Bound states of a waveguide junction with three leads

· · · A · · · · · ·
· · · B C D · · ↑ ·
· · · E F · · G H →
I J K L M N O P Q ·
R · · · · S T U · ·
· · · · · · · V → ·

A to V are unit squares. Each arrow continues its row or column to infinity. With hard walls, bound the eigenvalues λₙ of −∇² below the continuum.

Bounds are rounded outwards (lower ones down, upper ones up). Gaps and binding energies come from the printed numbers.

The leads are 1 wide, so the continuum's edge is π² = 9.869604. Hersch's method gives each shared border its own number p, and adds p∫ψ² over that border to the energy on one side and −p∫ψ² on the other, which changes nothing in total. Each piece then separates into intervals with these Robin coefficients at their ends (∞ at walls), and λ₁ is at least the lowest piece's level. The table gives each interval's two coefficients and its ground state, with rounded constants and coordinates measured within the piece, and adds up the exact levels, each rounded down.

piece | x ends: ground state | y ends: ground state | level ≥
A | (∞, ∞): sin(πx) | (−2.7, ∞): sinh(2.67(1−y)) | 9.86 − 7.16 = 2.70
B | (∞, 0.2): sin(1.69x) | (−0.8, 2.7): sinh(0.400(1−y) + 0.15) | 2.85 − 0.16 = 2.69
C | (−0.2, 2.7): sin(1.02(1−x) + 0.36) | (−0.4, ∞): sin(1.26(1−y)) | 1.03 + 1.59 = 2.62
D | (−2.7, ∞): sinh(2.67(1−x)) | (∞, ∞): sin(πy) | −7.16 + 9.86 = 2.70
E | (∞, −0.3): sin(1.35x) | (0.3, 0.8): cos(0.981y − 0.30) | 1.82 + 0.96 = 2.78
F | (0.3, ∞): sin(1.74(1−x)) | (−0.6, 0.4): cosh(0.686(1−y) + 0.67) | 3.03 − 0.48 = 2.55
G | (∞, 0): sin(πx/2) | (−0.9, ∞): sin(0.542(1−y)) | 2.46 + 0.29 = 2.75
H | (0, 2.69): cos(1.16x) | (0, 2.69): cos(1.16y) | 1.35 + 1.35 = 2.70
I | (∞, −1.9): sinh(1.80x) | (2.7, ∞): sin(2.41(1−y)) | −3.24 + 5.81 = 2.57
J | (1.9, −2.6): cosh(2.60x + 0.93) | (∞, ∞): sin(πy) | −6.79 + 9.86 = 3.07
K | (2.6, −2.7): cosh(2.70x + 2.0) | (∞, ∞): sin(πy) | −7.30 + 9.86 = 2.56
L | (2.7, −0.3): sin(0.927x + 0.33) | (∞, −0.3): sin(1.35y) | 0.85 + 1.82 = 2.67
M | (0.3, −0.8): cosh(0.937x + 0.33) | (∞, 0.6): sin(1.88y) | −0.88 + 3.53 = 2.65
N | (0.8, −0.8): exp(0.8x) | (0.4, ∞): sin(1.79(1−y)) | −0.64 + 3.20 = 2.56
O | (0.8, −0.5): sinh(0.302x + 0.40) | (0.1, ∞): sin(1.63(1−y)) | −0.10 + 2.66 = 2.56
P | (0.5, 0.9): cos(1.11x − 0.42) | (0.7, 0.9): cos(1.18y − 0.53) | 1.22 + 1.40 = 2.62
Q | (−0.9, ∞): sin(0.542(1−x)) | (∞, 0): sin(πy/2) | 0.29 + 2.46 = 2.75
R | (∞, ∞): sin(πx) | (∞, −2.7): sinh(2.67y) | 9.86 − 7.16 = 2.70
S | (∞, −0.6): sin(1.05x) | (∞, −0.4): sin(1.26y) | 1.10 + 1.59 = 2.69
T | (0.6, −0.1): cos(0.613x − 0.77) | (∞, −0.1): sin(1.50y) | 0.37 + 2.26 = 2.63
U | (0.1, ∞): sin(1.63(1−x)) | (1.9, −0.7): sinh(0.305y + 0.16) | 2.66 − 0.10 = 2.56
V | (∞, 2.69): sin(2.41x) | (∞, −1.9): sinh(1.80y) | 5.81 − 3.24 = 2.57

The leads at H and V, with p = −2.69, have π² − 2.69² ≥ 2.63. So λ₁ ≥ 2.55.

Cutting off a lead 1.5 widths down with a Robin wall of coefficient κ leaves a tail that costs at least its threshold minus κ². So λₙ is at least the smaller of that and the cut region's n-th level, which finite elements bound by Lehmann–Goerisch. The same functions, with tails that decay at the rate κ, give upper bounds. Binding is the edge minus the upper bound.

n | κ | lower | upper | binding/edge | gap/binding
1 | 2.614 | 3.03367 | 3.03380 | 69.3% | 0.0019%
2 | 2.567 | 3.27864 | 3.27868 | 66.8% | 0.00061%
3 | 2.368 | 4.25853 | 4.25858 | 56.9% | 0.00089%
4 | 1.999 | 5.86876 | 5.86881 | 40.5% | 0.0012%
5 | 1.901 | 6.25328 | 6.25334 | 36.6% | 0.0017%
6 | 1.286 | 8.21476 | 8.21528 | 16.8% | 0.031%
7 | 0.9538 | 8.95938 | 8.95963 | 9.22% | 0.027%
8 | 0.7251 | 9.34331 | 9.34364 | 5.33% | 0.063%
9 | 0.5939 | 9.51624 | 9.51667 | 3.58% | 0.12%

Neumann cuts at the arrows' tails leave level 10 at or above 10.16, so exactly nine levels lie below the edge. The maps give the trial probabilities in percent (uncertified), with the sign of ψ, or ± where both signs matter.

n = 1, with under 1% in the leads:
 ·  ·  · <1  ·  ·  ·  ·  ·
 ·  ·  · <1 <1 <1  ·  ·  ·
 ·  ·  ·  1  1  ·  ·  4  4
<1 <1 <1 <1  1  6 21 23  4
<1  ·  ·  ·  ·  5 19 11  ·
 ·  ·  ·  ·  ·  ·  · <1  ·

n = 2, with under 1% in the leads:
  ·   ·   ·  <1   ·   ·   ·   ·   ·
  ·   ·   · +10 +11  <1   ·   ·   ·
  ·   ·   · +27 +27   ·   ·  <1  <1
 <1  <1  <1 +11 +11  <1  −1  −1  <1
 <1   ·   ·   ·   ·  <1  −1  <1   ·
  ·   ·   ·   ·   ·   ·   ·  <1   ·

n = 3, with 2% in the leads:
  ·   ·   ·  <1   ·   ·   ·   ·   ·
  ·   ·   ·  <1  <1  <1   ·   ·   ·
  ·   ·   ·  <1  <1   ·   · +14 +25
 <1  <1  <1  <1  <1  −7  −8 +13 +14
 <1   ·   ·   ·   ·  −6 −10  −1   ·
  ·   ·   ·   ·   ·   ·   ·  <1   ·

n = 4, with 1% in the leads:
  ·   ·   ·  −1   ·   ·   ·   ·   ·
  ·   ·   · −15 −15  −1   ·   ·   ·
  ·   ·   ·  ±5  ±6   ·   ·  +1  +4
 <1  <1  +1 +12 +16  +7  ±1  −3  +1
 <1   ·   ·   ·   ·  +3  ±2  −5   ·
  ·   ·   ·   ·   ·   ·   ·  <1   ·

n = 5, with 2% in the leads:
  ·   ·   ·  <1   ·   ·   ·   ·   ·
  ·   ·   ·  −5  −6  <1   ·   ·   ·
  ·   ·   ·  ±3  ±2   ·   ·  −1 −10
 <1  <1  +1  +7  +4 −13  ±5 +10  −1
 <1   ·   ·   ·   · −11  ±5 +13   ·
  ·   ·   ·   ·   ·   ·   ·  +1   ·

n = 6, with 17% in the leads:
  ·   ·   ·  <1   ·   ·   ·   ·   ·
  ·   ·   ·  <1  <1  <1   ·   ·   ·
  ·   ·   ·  <1  <1   ·   ·  −4 +23
 <1  <1  <1  +1  −1  −3  ±2 −17  ±3
 <1   ·   ·   ·   ·  <1  +7 +13   ·
  ·   ·   ·   ·   ·   ·   ·  +9   ·

n = 7, with 7% in the leads:
  ·   ·   ·  <1   ·   ·   ·   ·   ·
  ·   ·   ·  −2  +3  +1   ·   ·   ·
  ·   ·   ·  −8  +6   ·   ·  <1  <1
 −2  −2  −6 −12 +14  +8  −4  ±1  <1
 <1   ·   ·   ·   ·  ±1  −3  +7   ·
  ·   ·   ·   ·   ·   ·   · +13   ·

n = 8, with 8% in the leads (rounding makes the sum 98%):
  ·   ·   ·  <1   ·   ·   ·   ·   ·
  ·   ·   ·  +1  <1  <1   ·   ·   ·
  ·   ·   ·  <1  −2   ·   ·  <1  −1
+33 +20  +6  +1  <1  +2  −2  ±1  +1
 +9   ·   ·   ·   ·  +1  −1  +2   ·
  ·   ·   ·   ·   ·   ·   ·  +7   ·

n = 9, with 13% in the leads:
  ·   ·   ·  −1   ·   ·   ·   ·   ·
  ·   ·   ·  −7  +5  +1   ·   ·   ·
  ·   ·   ·  −5  +8   ·   ·  −1  ±2
+16  +7  ±1  −5  +4  ±1  +2  ±2  −1
 +5   ·   ·   ·   ·  −2  ±1  ±2   ·
  ·   ·   ·   ·   ·   ·   ·  −8   ·